Sums of squares for the fully frustrated transverse-field Ising ladder

Each cell n ∈ ℤ has two spins ½, with Pauli matrices (Xₙ, Yₙ, Zₙ) and (X′ₙ, Y′ₙ, Z′ₙ), and

H = Σₙ [−XₙXₙ₊₁ + X′ₙX′ₙ₊₁ − 2 XₙX′ₙ − 1.5 (Zₙ + Z′ₙ)].

Bound the ground-state energy per cell, e, by writing H as a constant plus squares.

Bounds are rounded outwards (lower ones down, upper ones up). Gaps come from the printed numbers, unless stated otherwise.

Term by term, e ≥ −7. Anticommuting terms do better: (−X₁X₂ − 1.5Z₁)² = 3.25 and (−2X₁X′₁ − 1.5Z′₁)² = 6.25, which leaves X′₁X′₂, so e ≥ −√3.25 − 2.5 − 1 ≥ −5.303.

A square A†A has a nonnegative mean, and a Pauli string's lies in [−1, 1]. Write ≃ for equality once summed over translates.
A = 2 − X₁X′₁ − X₂X′₂ − X₁X₂ + X′₁X′₂ has A†A = 8 − 4X₁X′₁ − 4X₂X′₂ − 4X₁X₂ + 4X′₁X′₂ ≃ 8 − 8X₁X′₁ − 4X₁X₂ + 4X′₁X′₂.
The summand of H is then ≃ 0.25 A†A − 2 − 1.5 Z₁ − 1.5 Z′₁, so e ≥ −2 − 1.5 − 1.5 = −5.

A better choice:
B = 1 − Z′₁ − Z₂ + Z′₁Z₂ has B†B = 4 − 4Z′₁ − 4Z₂ + 4Z′₁Z₂ ≃ 4 − 4Z₁ − 4Z′₁ + 4Z′₁Z₂.
C = 5 − 2X₁X′₁ − 3Z′₁Z₂ − 2X₂X′₂ − 2X₁X₂ + 2X′₁X′₂ has C†C = 50 − 20X₁X′₁ − 30Z′₁Z₂ − 20X₂X′₂ − 20X₁X₂ + 20X′₁X′₂ ≃ 50 − 40X₁X′₁ − 30Z′₁Z₂ − 20X₁X₂ + 20X′₁X′₂.
The summand of H is then ≃ 0.375 B†B + 0.05 C†C − 4, so e ≥ −4.

Matrix-product states of bond dimension χ give e ≤ −3.721 (χ = 2), −3.8203 (χ = 4), −3.82049 (χ = 8) and −3.8205 (χ = 16 to 32). From its unrounded means, the best has ⟨B†B⟩ = 0.090 and ⟨C†C⟩ = 2.91. With their weights these contribute 0.034 + 0.146 = 0.180, which up to rounding is its excess over −4. The best product state found has −3.4200, which puts the correlation energy at about 0.4005. Gaps to −3.8205 below are fractions of that.

A semidefinite program finds the best squares built from all strings, of limited length, in a window of sites (ordered 1, 1′, 2, …), with leftover terms of H bounded by their size:

most factors | most sites spanned | window | strings | e ≥ | gap | time
1 | 1 | 4 | 13 | −4.124 | 76% | 0.01 s
1 | 1 | 12 | 37 | −3.940 | 30% | 0.02 s
2 | 2 | 4 | 40 | −4.030 | 52% | 0.02 s
2 | 2 | 10 | 112 | −3.873 | 13% | 0.1 s
2 | 3 | 6 | 100 | −3.865 | 11% | 0.09 s
3 | 3 | 4 | 112 | −4.00001 | 45% | 0.05 s
3 | 3 | 6 | 208 | −3.861 | 10% | 0.6 s
2 | 3 | 10 | 184 | −3.8298 | 2.3% | 1 s
3 | 4 | 6 | 397 | −3.860 | 9.9% | 3 s

So −3.8298 ≤ e ≤ −3.8205. The lower bound comes from the row (2, 3, 10), by a separate certificate that is not printed. The row (2, 3, 6) falls from −3.865 to −3.872 when the squares may not use XₙX′ₙ anywhere and −3.867 without XₙXₙ₊₁. Dropping the identity, X′ₙ, Xₙ, Yₙ, Y′ₙ or YₙY′ₙ alone widens its unrounded gap by under 2%. Other strings, which it uses no more than these, were not tested.

uncertified mean | best row's optimum | trial state
XₙXₙ₊₁ | 0.261 | 0.237
X′ₙX′ₙ₊₁ | −0.261 | −0.237
XₙX′ₙ | 0.458 | 0.464
Zₙ | 0.798 | 0.806
Z′ₙ | 0.798 | 0.806
Z′ₙZₙ₊₁ | 0.619 | 0.635